Exactly solvable pieces for the spin-1/2 Heisenberg model on a modulated square lattice, J = (1, 3/4, 1/2)

Spins 1/2 sit on an infinite square lattice with a periodic pattern of couplings. Its 2D cell has five sites (A1 to A4, B), and B(−1,0) is B shifted by (−1,0) cells. Each cell's ten bonds form three symmetry classes:
class 1, J₁ = 1: A1–A4, A2–A3 (making dimers)
class 2, J₂ = 3/4: A1–B(−1,0), A2–B, A3–B(0,1), A4–B (making four-arm stars)
class 3, J₃ = 1/2: A1–A2, A1–A3(−1,0), A2–A4(0,1), A3–A4(1,1) (making squares)
H = Σ J Sᵢ·Sⱼ counts each bond once, with ħ = 1. Bound the ground-state energy per site, e.

Decimal bounds are rounded outwards (lower ones down, upper ones up). Gaps and percentages come from the printed numbers.

Let cₖ be the mean of ⟨S·S⟩ over class k. The classes have 2/5, 4/5 and 4/5 bonds per site, so e = (2/5)c₁ + (3/5)c₂ + (2/5)c₃. An operator inequality on a small piece, averaged over its symmetry copies, constrains c₁, c₂ and c₃ in any state. Minimizing e under such constraints gives a lower bound. A piece's sites are numbered as listed, and a sum of spins shares its letter with its quantum number.

Single bonds allow −3/4 ≤ c₁, c₂, c₃ ≤ 1/4, so e ≥ −21/20, with the optimum c = (−3/4, −3/4, −3/4).

Stars.
(a) On the three-arm star {A1, A2, A4, B(−1,0)}, K = S₂+S₃+S₄ and T = S₁+K give S₁·K = (1/2)T(T+1) − (1/2)K(K+1) − 3/8, with minimum −5/4 at (K, T) = (3/2, 1) (next −3/4 at (1/2, 0), then 1/4 at (1/2, 1)). Its bonds 1–3 (class 1), 1–4 (class 2) and 1–2 (class 3) give c₁ + c₂ + c₃ ≥ −5/4, which the last optimum's −9/4 violates.
(b) On the four-arm star {B, A2, A4, A1(1,0), A3(0,−1)}, K = S₂+S₃+S₄+S₅ and T = S₁+K give S₁·K = (1/2)T(T+1) − (1/2)K(K+1) − 3/8, with minimum −3/2 at (K, T) = (2, 3/2) (next −1 at (1, 1/2), then 0 at (0, 1/2)). Its four bonds of class 2 give 4c₂ ≥ −3/2, which the last optimum's −3 violates.
By (a) and (b), e = (2/5)(c₁ + c₂ + c₃) + (1/20)(4c₂) ≥ −1/2 − 3/40 = −23/40, now at c = (−5/8, −3/8, −1/4).

Complete multipartite pieces.
(c) On the square {A1, B, A2, A4} (opposite corners first), K = S₁+S₂, L = S₃+S₄ and T = K+L give K·L = (1/2)T(T+1) − (1/2)L(L+1) − (1/2)K(K+1), with minimum −2 at (K, L, T) = (1, 1, 0) (next −1 at (1, 1, 1)). Its bonds 1–4 (class 1), 2–3, 2–4 (class 2) and 1–3 (class 3) give c₁ + 2c₂ + c₃ ≥ −2, which the last optimum's −13/8 satisfies.
They gain nothing, as c = (−5/8, −3/8, −1/4) still satisfies both inequalities kept for these pieces. The other is 4c₃ ≥ −2, from equal weights on the square {A1, A4(0,1), A2, A3(−1,0)} (opposite corners first).

Trial states give upper bounds.
Put A2 and A4 down and A1, A3 and B up, reversing with each step along the first or second axis. Then 2 of 2, 4 of 4 and 4 of 4 bonds are antiparallel, so c = (−1/4, −1/4, −1/4) and e ≤ −7/20 = −0.35.
On each antiparallel bond, with i up and j down, now apply exp(−2iθ SˣᵢSʸⱼ), and write s = sin θ, u = cos θ. These gates commute, and a partner of spin S shortens a site's mean spin by u^(2S). Summing 2S over a site's partners gives m = 4. With g = uᵐ⁻¹, a gated bond's ⟨S·S⟩ is multiplied by gᵢgⱼ + s(gᵢ + gⱼ):
  c₁ = −(1/4)u⁶ − (1/2)su³
  c₂ = −(1/4)u⁶ − (1/2)su³
  c₃ = −(1/4)u⁶ − (1/2)su³
At s = 0.27, c ≈ (−0.31972, −0.31972, −0.31972) and e ≤ −0.4476.
Or isolate the bonds {A1, A4}, {A1(0,1), A4(0,1)} and {A2(0,1), A3(0,1)} and the bonds {A2, B} and {A3, B(0,1)}, repeated by (1,1) and (1,−1). Rotation-averaged ground states make all other bonds vanish. So e ≤ (−3 × 3/4 − 2 × 9/16)/10 = −27/80 = −0.3375.

Each row keeps the pieces above it, except in the last column. Gaps run from the exact fractions above to the −0.4476 of the gated state, relative to its magnitude.
pieces added | inequalities kept for these pieces (the strongest for each left side) | e ≥ | gap | e ≥ from these and single bonds
single bonds | 6 | −1.0500 | 135% | −1.0500
stars | 9 | −0.5750 | 28% | −0.5750
complete multipartite pieces | 2 | −0.5750 | 28% | −0.7250
The last column also rests on:
  for complete multipartite pieces, e = (1/10)c₁ + (3/10)(c₁ + 2c₂ + c₃) + (1/40)(4c₃) ≥ −3/40 − 3/5 − 1/20 = −29/40
Of the inequalities kept in all rows together, seven aren't printed above, as no bound in the table needs them.

So −0.5750 ≤ e ≤ −0.4476. The gated state leaves slack 0.2908 in (a) and 0.2211 in (b). Multiplied by 2/5 and 1/20, that is 91% and 9% of the gap of 0.1274. With e ≤ −0.4476, single bonds and the lettered inequalities force c₁ ≤ 0.194; c₂ ≥ −0.375; c₃ ≤ 0.194.

Varying J₂ alone also uses:
  c₁ + c₃ ≥ −1, from equal weights on the two-arm star {A1, A2, A4}
The bound is then a broken line:
J₂ | optimal c | e ≥
0 to 1/2 | (−3/4, −1/4, −1/4) | −2/5 − (1/5)J₂
1/2 to 2 | (−5/8, −3/8, −1/4) | −7/20 − (3/10)J₂